A stack of three layers of electrons

Fermions with the Coulomb interaction fill parallel planes, each with density 1/(πr_s²) and a neutralizing background in that plane, with no tunnelling. In Hartree units, we bound the ground-state energy per particle, ε, for d = 10, 20 and 50.

Layer | Height z | Charge | r_s | Flavours | Principal masses
1 | 0 | −1 | 15 | 6 | 5, 25
2 | d | −1 | 20 | 6 | 1, 2
3 | 3d | −1 | 20 | 2 | 5, 20

Bounds on ε are rounded outwards (lower ones down, upper ones up). Gaps and the trial's gain come from the printed numbers.

A layer with ν flavours has kinetic energy at least t = 1/(ν m r_s²), and its Fermi sea has the exchange energy −8/(3π√ν r_s), with m the masses' geometric mean and exchange reduced by the ellipse. From above, each layer is independently a sea, a polarized sea or a crystal (a polarized determinant of Gaussians on a triangular lattice). Let x be its share of the particles.

Layer | Share x | t | Exchange | Best state | Kinetic | Potential
1 | 16/34 | 0.0000663 | −0.0222 | crystal | 0.00280 | −0.07110
2 | 9/34 | 0.000295 | −0.0172 | crystal | 0.00444 | −0.05065
3 | 9/34 | 0.000125 | −0.0291 | crystal | 0.00195 | −0.05365
So Σxt = 0.00014 and ε ≤ −0.0580.

From below (Onsager, Lieb–Narnhofer), smear each charge of layer i, and its background, over a ball of radius Rᵢ, and let zᵢⱼ be the layers' distances. By Newton's theorem that can only lower repulsion. The smeared energy is positive, once the self-energies 3x/(5R) are added. A sheet's potential is −2πn|z|, so unsmearing the backgrounds costs xᵢ⟨|zᵢⱼ + h − h′| − zᵢⱼ⟩/r_s,j² for each ordered pair of layers, h and h′ being heights in their balls. Within a layer that's 18xR/(35r_s²). For hollow shells 3/5 and 18/35 become 1/2 and 2/3.

d = 10 | 1 | 2 | 3
R | 14.1 | 14.7 | 19.8
R/r_s | 0.94 | 0.74 | 0.99
self-energy | 0.02003 | 0.01080 | 0.00802
own background | 0.01517 | 0.00500 | 0.00674
The overlap 1–2 (14.1 + 14.7 > 10) costs 0.00292 and 2–3 (14.7 + 19.8 > 20) costs 0.00027. The remaining overlap 1–3 costs less than 0.00001. So ε ≥ 0.00014 − 0.03885 − 0.02691 − 0.00320, which certifies −0.0689.

d = 20 | 1 | 2 | 3
R | 15.5 | 18.9 | 21.6
R/r_s | 1.0 | 0.95 | 1.1
self-energy | 0.01822 | 0.00840 | 0.00735
own background | 0.01667 | 0.00643 | 0.00735
The overlap 1–2 (15.5 + 18.9 > 20) costs 0.00047. The remaining overlap 2–3 costs less than 0.00001. So ε ≥ 0.00014 − 0.03397 − 0.03045 − 0.00048, which certifies −0.0648.

d = 50 | 1 | 2 | 3
R | 16.2 | 21.6 | 21.6
R/r_s | 1.1 | 1.1 | 1.1
self-energy | 0.01743 | 0.00735 | 0.00735
own background | 0.01743 | 0.00735 | 0.00735
No two layers' balls overlap. So ε ≥ 0.00014 − 0.03213 − 0.03213, which certifies −0.0642.

ε ≥ | d = 10 | d = 20 | d = 50
equal shells | −0.0727 (R = 12.2) | −0.0680 (R = 13.9) | −0.0674 (R = 14.8)
unequal shells | −0.0718 | −0.0673 | −0.0667
unequal balls | −0.0689 | −0.0648 | −0.0642
best gap/0.0581, the trial's gain over Σxt | 19% | 12% | 11%